First hole band in a continuum model of twisted bilayer WSe₂ at 4.5°

Take a moiré period of 4.2 nm and a mass of 0.43 mₑ, rounded so that a wave p = (h, j), in reciprocal vectors 60° apart, costs 264|p|² = 264(h² + hj + j²) meV. Summing over g = (1, 0), (−1, 1), (0, −1), and with illustrative couplings, one valley's holes see −16 Σ cos(g·r + 108°) in layer 1 and −16 Σ cos(g·r − 108°) in layer 2. Tunnelling out of layer 2 multiplies by −9 Σ exp(iq·r), over q = (−1/3, −1/3), (2/3, −1/3), (−1/3, 2/3). Bloch vector k has p = k + G + K in layer 1 and k + G − K in layer 2, with K = (1/3, 1/3). G is any reciprocal vector. With bands E₁(k) ≤ E₂(k) ≤ …, bound the first one's width W and the gap Δ = min E₂ − max E₁, and test whether the band is topological.

Bounds not marked as approximate are rounded outwards (lower ones down, upper ones up), scaled squared distances up and margins down. Percentages and bounds on W and Δ come from the printed numbers.

The potential is at least −47 and the tunnelling at most 27 in norm, so H ≥ 264|p|² − 74. Using that on the waves beyond a cutoff, in the Schur complement, gives a lower matrix to set against Ritz's. At Γ and ±K, combine each wave with its turns by 120°, which takes (1, 0) to (−1, 1), and by 240°, weighted by 1, ωᵐ and ω²ᵐ, with ω = exp(2πi/3). H conserves this rotation index m, and the waves with |p|² ≤ 1/3 give these small matrices:

k | m | layer: diagonal entry | size of coupling | lowest level ≤ | with more waves
Γ | 0 | 1: 88 − 16 cos 108° ≈ 92.94; 2: 88 − 16 cos 108° ≈ 92.94 | 18 | 75.0 | [74.6, 74.7]
Γ | 1 | 1: 88 − 16 cos 228° ≈ 98.71; 2: 88 − 16 cos 228° ≈ 98.71 | 9 | 89.8 | [87.9, 88.0]
Γ | 2 | 1: 88 − 16 cos 348° ≈ 72.35; 2: 88 − 16 cos 348° ≈ 72.35 | 9 | 63.4 | [62.9, 63.0]
K | 0 | 1: 88 − 16 cos 108° ≈ 92.94; 2: 0 | 9√3 | −2.5 | [−4.0, −3.9]
K | 1 | 1: 88 − 16 cos 348° ≈ 72.35 | – | 72.4 | [70.4, 70.5]
K | 2 | 1: 88 − 16 cos 228° ≈ 98.71 | – | 98.8 | [96.9, 97.0]

Inversion with the layers swapped gives −K the levels of K, with the same m. In the whole zone |k| ≤ 1/√3, and one lower matrix serves for all levels below 76 if the omitted waves lie higher:

waves | omitted waves at least | upper − lower for E₁ and E₂ at the corners
24 | 264(√(13/3) − 1/√3)² − 74 ≈ 523 | up to about 0.10
42 | 264(√(19/3) − 1/√3)² − 74 ≈ 919 | up to about 0.00034

The symmetry k → −k, the rotations and a mirror with complex conjugation leave 1/12 of the zone, a triangle with corners Γ = (0, 0), M = (1/2, 0) and K = (1/3, 1/3). Cut it into cells, and let μ ≤ E₁ be the lower matrix's least eigenvalue. For any point c, μ − 264|k − c|² is concave in k, so its least value at the corners bounds the whole cell. With rounded entries, four triangles give E₁ ≥ −4.1:

corners | μ there | c | 264 × squared distance to c | least difference
Γ, M, (1/6, 1/6) | 62.9, 10.8, 16.7 | (0.38, 0.06) | 45.1, 2.9, 9.1 | 7.6
(1/6, 1/6), (1/3, 1/12), K | 16.7, 10.7, −4.0 | (0.33, 0.32) | 19.9, 14.6, 0.1 | −4.1
(1/3, 1/12), (5/12, 1/6), K | 10.7, 1.0, −4.0 | (0.33, 0.32) | 14.6, 4.7, 0.1 | −4.1
(1/3, 1/12), M, (5/12, 1/6) | 10.7, 10.8, 1.0 | (5/12, 1/6) | 5.5, 5.5, 0 | 1.0

From above, freeze each cell's lowest state at its centre. Its energy is convex in k, so the corners prove E₁ ≤ 72.2:

corners | frozen state's energy there
Γ, (1/4, 0), (1/12, 1/12) | 72.2, 29.2, 43.2
(1/12, 1/12), (1/4, 0), (1/6, 1/6) | 41.9, 30.3, 17.8
(1/6, 1/6), M, K | 17.3, 16.5, −3.0
(1/4, 0), M, (1/6, 1/6) | 29.0, 13.3, 19.8

E₂ is bounded from below like E₁, after adding to the lower matrix a large multiple of the projector on the centre's lowest state, which has rank one. Conversely, E₁ ≤ −3.932 at K, E₁ ≥ 62.951 at Γ and E₂ ≤ 26.949 at M, so Δ ≤ −36.002 and W ≥ 66.883. The slack is the distance to that, as a share of it. Now bisect the worst cell repeatedly, each half keeping its parent's bound if that is better. Here the corner values and distances aren't rounded.

triangles, at most | min E₁ ≥ | max E₁ ≤ | min E₂ ≥ | W ≤ | slack | time
4 | −4.0 | 72.2 | 22.7 | 76.2 | 14% | 94 ms
16 | −3.984 | 62.962 | 26.836 | 66.946 | 0.094% | 0.3 s

So 66.883 ≤ W ≤ 66.946 and −36.126 ≤ Δ ≤ −36.002 meV. The bands overlap in energy, so these bounds don't show that band 1 is separate, or decide its Chern number.

As the bias (half of which is added to layer 1, and half taken from the last layer) varies from its 0 meV, these are the lowest state's m and the least margin by which it lies below the next:

bias | Γ | K | −K
0 | 2, by 11 | 0, by 74 | 0, by 74
5 | 2, by 11 | 0, by 79 | 0, by 69
15 | 2, by 13 | 0, by 89 | 0, by 59
40 | 2, by 16 | 0, by 113 | 0, by 36
80 | 2, by 18 | 0, by 152 | 0, by 2.0